The anatomy of a DQG certificate for aniline (C₆H₇N), (10e, 10o)

The model geometry is Cs, with these bond lengths in Å: C1–N 1.38; C1–C2, C1–C6 1.40; C2–C3, C5–C6 1.38; C3–C4, C4–C5 1.39; N–H1, N–H2 1.01; C2–H3, C6–H7 1.08; C3–H4, C5–H6 1.08; C4–H5 1.08. Angles: C2–C1–N 121°, C3–C2–C1 120°, C4–C3–C2 120°, H1–N–C1 116°, H3–C2–C1 119°, H4–C3–C2 120°. Dihedrals: C3–C2–C1–N 176°, C4–C3–C2–C1 0°, C2–C1–N–H1 161°, H3–C2–C1–N −3°, H4–C3–C2–C1 180°, H5–C4–C3–C2 180°, C6–C1–N–H1 about 6°. H is the Coulomb Hamiltonian of 10 electrons in the 10 natural orbitals of a ¹A′ CASSCF/6-31G solution, with 20 inner orbitals (12 a′, 8 a″) kept full. This finite model is defined by its integrals in double precision, and its lower bounds say nothing about the continuum.

Orbitals (Cs labels; main atomic weights):
1 (a′): σ(C1–N); N 2p 47%, C1 2p 31%
2 (a′): σ(C4–H5); H5 1s 44%, C4 2p 41%
3 (a′): π(C–C); C2/C6 2p 37%, C3/C5 2p 34%
4 (a″): π(C2–C3, C5–C6); C2/C6 2p 51%, C3/C5 2p 49%
5 (a′): π(C–C); C4 2p 36%, C1 2p 25%, C2/C6 2p 19%
6 (a′): π*(C–N, C–C); C4 2p 32%, C1 2p 31%, C3/C5 2p 20%
7 (a″): π*(C2–C3, C5–C6); C3/C5 2p 50%, C2/C6 2p 48%
8 (a′): π*(C–C); C2/C6 2p 34%, C3/C5 2p 30%, C1 2p 19%
9 (a′): σ*(C4–H5); H5 1s 54%, C4 2p 27%
10 (a′): σ*(C1–N); C1 2p 35%, N 2p 29%, C1 2s 19%

The determinant Φ with occupations |2222200000⟩ lies at −285.5943 hartree. E is H's lowest singlet eigenvalue, in millihartree (mEh) from there, and −E will be called the correlation energy. Which spin and symmetry blocks of the D, Q and G conditions carry the lower bound, and which squares hold its slack?

Energy bounds are rounded outwards (lower ones down, upper ones up). The gaps and percentages that follow come from the printed numbers, except the channels' shares in Φ and Ψ, which are rounded to add up to 100%.

⟨H⟩ is linear in the one- and two-electron density matrices (the moments), so its minimum under conditions that every state obeys is a lower bound, here certified in interval arithmetic. The minimizing moments are called the optimum. With annihilators a, occupations n = a†a and their total N, ⟨B†B⟩ ≥ 0 for any linear combination B of monomials aa (D), a†a† (Q) or a†a (G). The moments are spin-invariant, and obey the sum rules ⟨X(N − 10)⟩ = ⟨XS_z⟩ = 0 for X = 1 or a†a. So the 10 electrons form 15 singlet and 30 triplet pairs, as do the 10 holes. The singlet operators are P(p,q) = (a_p↑a_q↓ + a_q↑a_p↓)/√2, P(p,p) = a_p↑a_p↓ and C(p,q) = (a†_p↑a_q↑ + a†_p↓a_q↓)/√2, and the triplets are represented by R(p,q) = a_p↑a_q↑ and M(p,q) = a†_p↑a_q↓. Each condition thus splits into a singlet and a triplet channel, which are matrices with a row for each operator.

Full CI (9,996 ¹A′ functions) gives a state Ψ with the leading weights |2222200000⟩ 0.862, |2221111000⟩ 0.030, |2222020000⟩ 0.025, |2220202000⟩ 0.022, |2212110100⟩ 0.014, |2211201100⟩ 0.013 and occupations 1.985, 1.981, 1.957, 1.900, 1.888, 0.110, 0.102, 0.042, 0.019, 0.015. Ψ proves E ≤ −112.84 and is numerically exact, so a lower bound's gap to that is its own slack. DQG gives E ≥ −131.24 in 2.6 s, a gap of 18.40 mEh, or 16% of the correlation energy.

The multipliers found write H − L = Σ w B†B, with L the bound and w ≥ 0 in mEh, up to the sum rules and the spin average. So in Φ the squares add up to −L = 131.24 mEh. These are the largest, with the leading terms of each normalized B (all such details are uncertified).
block | terms of B that annihilate Φ | its other terms | w | ⟨B†B⟩ in Φ | product
G triplet A′ | 0.71 M(3,8) + 0.49 M(4,7) − 0.33 M(5,6) + … | −0.17 M(7,4) + 0.16 M(6,5) − 0.08 M(8,3) + … | 303 | 0.060 | 18.2
G singlet A′ | 0.87 C(2,9) − 0.31 C(1,10) − 0.17 C(9,9) + … | −0.17 C(2,2) + 0.08 C(9,2) + 0.08 C(4,4) + 0.08 C(5,5) + 0.08 C(3,3) + … | 965 | 0.012 | 11.6
G singlet A″ | 0.47 C(5,7) − 0.46 C(7,8) − 0.43 C(3,4) + … | 0.11 C(7,5) − 0.11 C(6,4) + … | 438 | 0.025 | 11.0
G singlet A′ | 0.92 C(1,10) + 0.24 C(2,9) + … | −0.12 C(1,1) − 0.09 C(2,2) + 0.08 C(10,1) + 0.07 C(3,3) + 0.07 C(5,5) + … | 1035 | 0.0082 | 8.49
That is 38% of the sum.

In Ψ they add up to the gap, and the bound would be exact if every B annihilated Ψ. These are the largest there.
block | terms of B that annihilate Φ | its other terms | w | ⟨B†B⟩ in Ψ | product
G singlet A″ | 0.47 C(5,7) − 0.46 C(7,8) − 0.43 C(3,4) + … | 0.11 C(7,5) − 0.11 C(6,4) + … | 438 | 0.0025 | 1.10
G triplet A″ | 0.71 M(3,7) + 0.65 M(4,8) − 0.14 M(3,4) + … | −0.10 M(7,3) − 0.10 M(8,4) + … | 236 | 0.0038 | 0.897
G singlet A′ | 0.50 C(10,10) − 0.40 C(9,9) − 0.24 C(5,6) + … | 0.49 C(1,1) − 0.39 C(2,2) + … | 1692 | 0.00050 | 0.846
G triplet A″ | 0.66 M(7,8) − 0.56 M(3,4) + 0.32 M(8,7) + … | 0.01 M(8,4) + 0.01 M(7,3) | 97.9 | 0.0073 | 0.715
That is 19% of the sum.

Each channel's share of those two sums, over all its squares before rounding, and the bound without it:
channel | rows | in Φ | in Ψ | E ≥ without it | factor on the gap
D singlet | 55 | 13% | 11% | −136.6 | ×1.29
D triplet | 45 | < 1% | 3% | −131.72 | ×1.03
Q singlet | 55 | 14% | 10% | −136.7 | ×1.30
Q triplet | 45 | < 1% | 6% | −131.31 | ×1.00
G singlet | 100 | 41% | 34% | −1488 | ×74.7
G triplet | 100 | 32% | 36% | −150.7 | ×2.06

Without the G singlet, the optimum violates G, for example on orbitals 2 [σ(C4–H5)], 6 [π*(C–N, C–C)], 8 [π*(C–C)] and 10 [σ*(C1–N)]. Take B₁ = n₂↑, B₂ = n₁₀↑ and B₃ = a†₆↓a₈↓.
rounded mean of | Ψ | optimum
B₁†B₁ = n₂↑ | 0.990 | 0.500
B₂†B₂ = n₁₀↑ | 0.007 | 0.500
B₃†B₃ = (1−n₆↓)n₈↓ = n₈↓ − n₆↓n₈↓ | 0.020 | 0.236
B₁†B₂ = n₂↑n₁₀↑ | 0.007 | 0.522
B₁†B₃ = n₂↑a†₆↓a₈↓ | 0.000 | −0.232
B₂†B₃ = n₁₀↑a†₆↓a₈↓ | 0.000 | 0.227
For B = B₁ − B₂ + B₃, the last column gives ⟨B†B⟩ = 0.500 + 0.500 + 0.236 − 2×0.522 − 2×0.232 − 2×0.227 = −0.726, against 1.003 in Ψ.

Without the G triplet, the optimum violates G, for example on orbitals 3, 5 [π(C–C)]. Take B₁ = a†₅↑a₃↓ and B₂ = a†₃↑a₅↓.
rounded mean of | Ψ | optimum
B₁†B₁ = n₃↓(1−n₅↑) = n₃↓ − n₃↓n₅↑ | 0.048 | 0.032
B₂†B₂ = (1−n₃↑)n₅↓ = n₅↓ − n₃↑n₅↓ | 0.013 | −0.001
B₁†B₂ = a†₃↓a₅↑a†₃↑a₅↓ = −a†₃↑a†₃↓a₅↓a₅↑ | −0.009 | −0.019
The last column's −0.001 for B₂ is already impossible, and the cross term makes it worse. For B = B₁ + 2B₂, ⟨B†B⟩ = 0.032 − 4×0.001 − 4×0.019 = −0.048, against 0.064 in Ψ.

Without the Q singlet, the optimum violates Q, for example on orbitals 4 [π(C2–C3, C5–C6)], 5 [π(C–C)] and 7 [π*(C2–C3, C5–C6)]. Take B₁ = a†₇↑a†₇↓, B₂ = a†₄↑a†₄↓ and B₃ = a†₅↑a†₅↓.
rounded mean of | Ψ | optimum
B₁†B₁ = (1−n₇↑)(1−n₇↓) = 1 − n₇↑ − n₇↓ + n₇↑n₇↓ | 0.925 | 0.931
B₂†B₂ = (1−n₄↑)(1−n₄↓) = 1 − n₄↑ − n₄↓ + n₄↑n₄↓ | 0.027 | 0.029
B₃†B₃ = (1−n₅↑)(1−n₅↓) = 1 − n₅↑ − n₅↓ + n₅↑n₅↓ | 0.031 | 0.029
B₁†B₂ = a₇↓a₇↑a†₄↑a†₄↓ = a†₄↑a†₄↓a₇↓a₇↑ | −0.149 | −0.155
B₁†B₃ = a₇↓a₇↑a†₅↑a†₅↓ = a†₅↑a†₅↓a₇↓a₇↑ | −0.033 | −0.083
B₂†B₃ = a₄↓a₄↑a†₅↑a†₅↓ = a†₅↑a†₅↓a₄↓a₄↑ | 0.010 | −0.009
For B = B₁ + 4B₂ + 3B₃, the last column gives ⟨B†B⟩ = 0.931 + 16×0.029 + 9×0.029 − 8×0.155 − 6×0.083 − 24×0.009 = −0.298, against 0.486 in Ψ.

Without the D singlet, the optimum violates D, for example on orbitals 5 [π(C–C)], 6 [π*(C–N, C–C)] and 10 [σ*(C1–N)]. Take B₁ = a₅↓a₅↑, B₂ = a₆↓a₆↑ and B₃ = a₁₀↓a₁₀↑.
rounded mean of | Ψ | optimum
B₁†B₁ = n₅↑n₅↓ | 0.919 | 0.924
B₂†B₂ = n₆↑n₆↓ | 0.030 | 0.026
B₃†B₃ = n₁₀↑n₁₀↓ | 0.007 | 0.008
B₁†B₂ = a†₅↑a†₅↓a₆↓a₆↑ | −0.159 | −0.161
B₁†B₃ = a†₅↑a†₅↓a₁₀↓a₁₀↑ | −0.003 | −0.038
B₂†B₃ = a†₆↑a†₆↓a₁₀↓a₁₀↑ | 0.001 | −0.012
For B = B₁ + 4B₂ + 3B₃, the last column gives ⟨B†B⟩ = 0.924 + 16×0.026 + 9×0.008 − 8×0.161 − 6×0.038 − 24×0.012 = −0.392, against 0.196 in Ψ.

Dropping a single symmetry block of G gives these lower bounds, and factors on the gap.
symmetry | rows | singlet | triplet
A′ | 68 | −1330 (×66.2) | −150.0 (×2.02)
A″ | 32 | −170.5 (×3.13) | −133.5 (×1.12)